The terms of spin 1/2 of g⁹ with Coulomb repulsion on a sphere: a test of Hund's first rule by pair counting

Nine electrons occupy the 18 states of one l = 4 shell, without spin–orbit coupling. With n_λ the number of pairs of orbital angular momentum λ,
H = 100 n₀ + 17 n₁ + 20 n₂ − 7 n₃ − n₄ − 17 n₅ − 6 n₆ − 18 n₇ + 20 n₈,
scaled and rounded from Coulomb repulsion on a sphere's surface, less its monopole part. Bound E, the lowest of the 570 terms of spin 1/2, and compare it with the term that Hund's rules pick.

Bounds are rounded outwards (lower ones down, upper ones up), and the certificate's collected terms down. Gaps and percentages come from the printed numbers.

Hund's term ¹⁰S occurs once and contains the determinant with m = 4, …, −4 up. That has n₁ = 3, n₃ = 7, n₅ = 11 and n₇ = 15, so E(¹⁰S) = −455. Likewise m = 4, 3, 2, 1, 0 up and m = 4, 3, 2, 1 down is a ²Z state with n₁ = 1/2, n₂ ≈ 0.422, n₃ = 59/22, n₄ ≈ 1.47, n₅ = 179/26, n₆ = 73/22, n₇ ≈ 13.93 and n₈ ≈ 6.79, so, from the unrounded numbers, E ≤ −255.3.

Minimizing ⟨H⟩ over mean n_λ ≥ 0, under conditions that every state obeys, bounds E from below. Of the 36 pairs, spin 1/2 makes Y = n₁ + n₃ + n₅ + n₇ = S(S + 1)/2 + 3·9·7/8 = 24 triplets. So E ≥ −504.0, at n₆ = 12 and n₇ = 24. The squares of the charge and spin multipoles of rank k ≤ 8 can't be negative: G_k = 9 + 2 Σ R_k n_λ ≥ 0 and G′_k = 27 + 2 (Σ_(λ odd) − 3 Σ_(λ even)) R_k n_λ ≥ 0, with the 6j symbol R_k = 9(−1)^λ{4 4 λ; 4 4 k}. With v particles unpaired (the seniority), the quasi-spin Casimir gives n₀ = (9 − v)(11 − v)/36. The levels divide into 1 with v = 1, 19 with v = 3, 116 with v = 5, 264 with v = 7 and 170 with v = 9, so n₀ ≤ 20/9.

Each step imposes the violated condition that raises the bound most. Only the closest runners-up are named, and bounds come from the unrounded minima.
1. G₂ = 9 + (1540 n₀ + 1309 n₁ + 883 n₂ + 334 n₃ − 230 n₄ − 665 n₅ − 791 n₆ − 392 n₇ + 784 n₈)/770 is −15.5 there. Imposing G₂ ≥ 0 gives E ≥ −364.7, at n₃ ≈ 7.21, n₄ = 12 and n₇ ≈ 16.79. In its place, G′₅ (which was −12) would give −489.9, G′₄ (which was −18) would give −491.0 and G₃ (which was −19) would give −492.5.
2. G₄ = 9 + (2002 n₀ + 1001 n₁ − 299 n₂ − 949 n₃ − 467 n₄ + 581 n₅ + 721 n₆ − 784 n₇ + 196 n₈)/1001 is −16.6 there. Imposing G₄ ≥ 0 gives E ≥ −307.4, at n₃ = 581/33, n₅ = 116/39, n₆ = 12 and n₇ ≈ 3.42. In its place, G′₃ (which was −21) would give −350.1 and G′₇ (which was −8.8) would give −351.4.
3. G′₄ = 27 − (6006 n₀ − 1001 n₁ − 897 n₂ + 949 n₃ − 1401 n₄ − 581 n₅ + 2163 n₆ + 784 n₇ + 588 n₈)/1001 is −16.6 there. Imposing G′₄ ≥ 0 gives E ≥ −305.0, at n₃ ≈ 15.98, n₄ ≈ 3.49, n₅ ≈ 5.82, n₆ ≈ 8.51 and n₇ ≈ 2.21. In its place, G₁ (which was −13) would give −305.1.
4. G₁ = 9 − (20 n₀ + 19 n₁ + 17 n₂ + 14 n₃ + 10 n₄ + 5 n₅ − n₆ − 8 n₇ − 16 n₈)/10 is −17.2 there. Imposing G₁ ≥ 0 gives E ≥ −303.1, at n₁ ≈ 2.86, n₃ ≈ 7.49, n₄ ≈ 3.49, n₅ ≈ 1.05, n₆ ≈ 8.51 and n₇ ≈ 12.60. In its place, G₇ (which was −5.8) would give −304.1.
5. G₃ = 9 − (770 n₀ + 539 n₁ + 167 n₂ − 191 n₃ − 365 n₄ − 245 n₅ + 119 n₆ + 392 n₇ − 196 n₈)/385 is −2.77 there. Imposing G₃ ≥ 0 gives E ≥ −302.2, at n₁ = 183/80, n₃ ≈ 8.17, n₄ ≈ 3.26, n₅ ≈ 1.88, n₆ ≈ 8.21, n₇ ≈ 11.66 and n₈ ≈ 0.527.
Now all 17 hold. For a certificate, subtract the conditions with rounded multipliers, collect terms, and give all 36 pairs the lowest coefficient:
H ≥ H − 13.13 G₂ − 4.116 G₄ − 0.1374 G′₄ − 0.5405 G₁ − 0.3373 G₃ + 12.94 (Y − 24)
≥ −477.384 + 68.088 n₀ + 4.864 n₁ + 7.114 n₂ + 4.866 n₃ + 4.870 n₄ + 4.866 n₅ + 4.870 n₆ + 4.866 n₇ + 4.869 n₈
≥ −477.384 + 36·4.864 ≥ −302.3. The unrounded certificate, which isn't printed, proves the stronger −302.2.

The best S = 1/2 vector in 1,070 determinants, with n_λ ≈ 0, 0.50, 0.42, 2.68, 1.47, 6.88, 3.32, 13.93, 6.79, gives E ≤ −255.3. Its excess of 47.0 over −302.3 comes from the certificate's terms (multiplier times value in the unrounded state), led by 13.13·1.52 for G₂ (42%), 4.116·2.95 for G₄ (26%), 0.5405·21.0 for G₁ (24%), 0.1374·9.32 for G′₄ (3%) and 0.3373·3.47 for G₃ (2%). The linear program (4 ms) leaves a gap of 23% of 199.7, that vector's distance to ¹⁰S. For O cubic in the fermion operators, O†O + OO† ≥ 0 has no three-body part. These T1 and T2 conditions (0.1 s) raise the bound to −270.6 (gap 7.7%).
So 184.4 ≤ E − E(¹⁰S) ≤ 199.7, with the lower bound from the run with T1 and T2, whose own certificate isn't printed. The terms of spin 1/2 obey Hund's first rule, as is proved from step 1 on.

Lower and upper bounds on the lowest term of each spin, measured from ¹⁰S:
S | how many | linear program | + T1, T2 | at most
9/2 | 1 | 0.0 | 0.0 | 0.0
7/2 | 8 | 56.6 | 69.1 | 79.9
5/2 | 95 | 101.0 | 122.9 | 138.2
3/2 | 396 | 133.4 | 161.4 | 176.3
1/2 | 570 | 152.8 | 184.4 | 199.7
The ground state has S = 9/2, and a change of spin costs at least 69.1.